Classical Heisenberg spins on the square bilayer, with J₁, J₁′, J₂ and J₂′

The infinite square bilayer consists of the integer points (x, y, z) with z = 0 or 1, with metric R² = x² + y² + z². Each site has a classical unit vector S in three dimensions, and H = Σ J Sᵢ·Sⱼ, counting each pair once, with couplings labelled by symmetry class.

class | R² | example | pairs per site
1 | 1 | (0,0,0) to (1,0,0), Δz = 0 | 2
1′ | 1 | (0,0,0) to (0,0,1), Δz = ±1 | 1/2
2 | 2 | (0,0,0) to (1,0,1), Δz = ±1 | 2
2′ | 2 | (0,0,0) to (1,1,0), Δz = 0 | 2

Bound the ground-state energy per site, E₀, for (J₁, J₁′, J₂, J₂′) = (3, 2, 3, 1), (12, 5, 3, 11), (5, −1, 3, 4) and (−10, −2, −3, 5).

The Luttinger–Tisza method relaxes |S| = 1 on every site to ⟨|S|²⟩ = 1 on average. The energy is then a quadratic form in Fourier modes, so E₀ ≥ min λ(k), where λ is the lowest eigenvalue of Λ = ½ Σ J e^(ik·r), summed over the separations r from one sublattice to another. Here k·r = ux + vy, and the sublattices are those of (0,0,0) and (0,0,1). The nonzero upper entries are
Λ₁₁ = Λ₂₂ = J₁(cos u + cos v) + 2J₂′ cos u cos v
Λ₁₂ = (1/2)J₁′ + J₂(cos u + cos v)

Symmetric points of the zone, with some exact eigenvalues, are:
k₁ = (0°, 0°): (4J₁ − J₁′ − 4J₂ + 4J₂′)/2, (4J₁ + J₁′ + 4J₂ + 4J₂′)/2
k₂ = (180°, 0°): (−J₁′ − 4J₂′)/2, (J₁′ − 4J₂′)/2
k₃ = (180°, 180°): (J₁′ + 4J₂′ − 4J₁ − 4J₂)/2, (4J₂ + 4J₂′ − 4J₁ − J₁′)/2

For (3, 2, 3, 1), in terms of each class's mean C = ⟨Sᵢ·Sⱼ⟩, the energy per site is E = 6C₁ + C₁′ + 6C₂ + 2C₂′ ≥ −15. A squared sum of the spins a, b, c, … of a cluster is never negative, and averaging it over the cluster's symmetry images constrains these means. Brackets give the classes of its pairs.
On the equilateral triangle a (1,0,0), b (0,1,0), c (0,0,1) [ac, bc in class 2; ab in 2′], ⟨|a + b + 2c|²⟩ = 6 + 8C₂ + 2C₂′, so L₁ = 3 + 4C₂ + C₂′ ≥ 0.
On the right triangle a (0,0,0), b (1,0,0), c (0,0,1) [ab in 1; ac in 1′; bc in 2], ⟨|a + 2b + c|²⟩ = 6 + 4C₁ + 2C₁′ + 4C₂, so L₂ = 3 + 2C₁ + C₁′ + 2C₂ ≥ 0.
On (0,0,0), (1,0,0), (0,1,0) [ab, ac in 1; bc in 2′], ⟨|2a + b + c|²⟩ = 6 + 8C₁ + 2C₂′, so L₃ = 3 + 4C₁ + C₂′ ≥ 0. So E + 9 = L₁ + L₂ + L₃ ≥ 0.
In floating point, λ = 1, −3, −9 at the symmetric points. The least found is −9, at k₃.
Collinear spins at azimuth k·r + φ on the site at r (one φ for each sublattice), with k = (180°, 180°), φ = (0°, 0°), all at polar angle 90° (as whenever none is given), have C = (−1, 1, −1, 1) and E = −9. So E₀ = −9. Relative to the size of the upper bound, the gaps were 67% (bonds) and 0 (squares). The lower bound used only ⟨|S|²⟩ = 1, so it holds for every mode. The uniform mode has eigenvalue 15, so at magnetization M, E ≥ −9 + 24M², and a field h ≥ 48, which adds −hM, saturates the spins.

For (12, 5, 3, 11), E = 24C₁ + (5/2)C₁′ + 6C₂ + 22C₂′ ≥ −109/2.
On the regular tetrahedron a (0,0,0), b (1,1,0), c (1,0,1), d (0,1,1) [ac, ad, bc, bd in 2; ab, cd in 2′], ⟨|a + b + c + d|²⟩ = 4 + 8C₂ + 4C₂′, so L₄ = 1 + 2C₂ + C₂′ ≥ 0.
On the square a (0,0,0), b (1,0,0), c (0,1,0), d (1,1,0) [ab, ac, bd, cd in 1; ad, bc in 2′], ⟨|a + b + c + d|²⟩ = 4 + 8C₁ + 4C₂′, so L₅ = 1 + 2C₁ + C₂′ ≥ 0. So E + 49/2 = 3L₄ + 12L₅ + (5/2)(1 + C₁′) + 7(1 + C₂′) ≥ 0.
Here λ = 75/2, −49/2, −11/2 at the symmetric points. The least found is −49/2, at k₂.
Collinear spins with k = (180°, 0°), φ = (0°, 180°) have C = (0, −1, 0, −1) and E = −49/2. So E₀ = −49/2. The gaps were 122% (bonds) and 0 (squares).

For (5, −1, 3, 4), E = 10C₁ − (1/2)C₁′ + 6C₂ + 8C₂′ ≥ −49/2. Better, E + 17/2 = 3L₄ + 5L₅ + (1/2)(1 − C₁′) ≥ 0.
Here λ = 25/2, −17/2, −17/2 at the symmetric points. The least found is −17/2, at k₂ and k₃.
Collinear spins with k = (180°, 180°), φ = (0°, 0°) have C = (−1, 1, −1, 1) and E = −17/2. So E₀ = −17/2. The gaps were 188% (bonds) and 0 (squares).

For (−10, −2, −3, 5), E = −20C₁ − C₁′ − 6C₂ + 10C₂′ ≥ −37.
On the sites of L₅, ⟨|b + c − a − d|²⟩ = 4 − 8C₁ + 4C₂′, so L₆ = 1 − 2C₁ + C₂′ ≥ 0. So E + 17 = 10L₆ + (1 − C₁′) + 6(1 − C₂) ≥ 0.
Here λ = −17, −11, 25 at the symmetric points. The least found is −17, at k₁.
Collinear spins with k = (0°, 0°), φ = (0°, 0°) have C = (1, 1, 1, 1) and E = −17. So E₀ = −17. The gaps were 118% (bonds) and 0 (squares).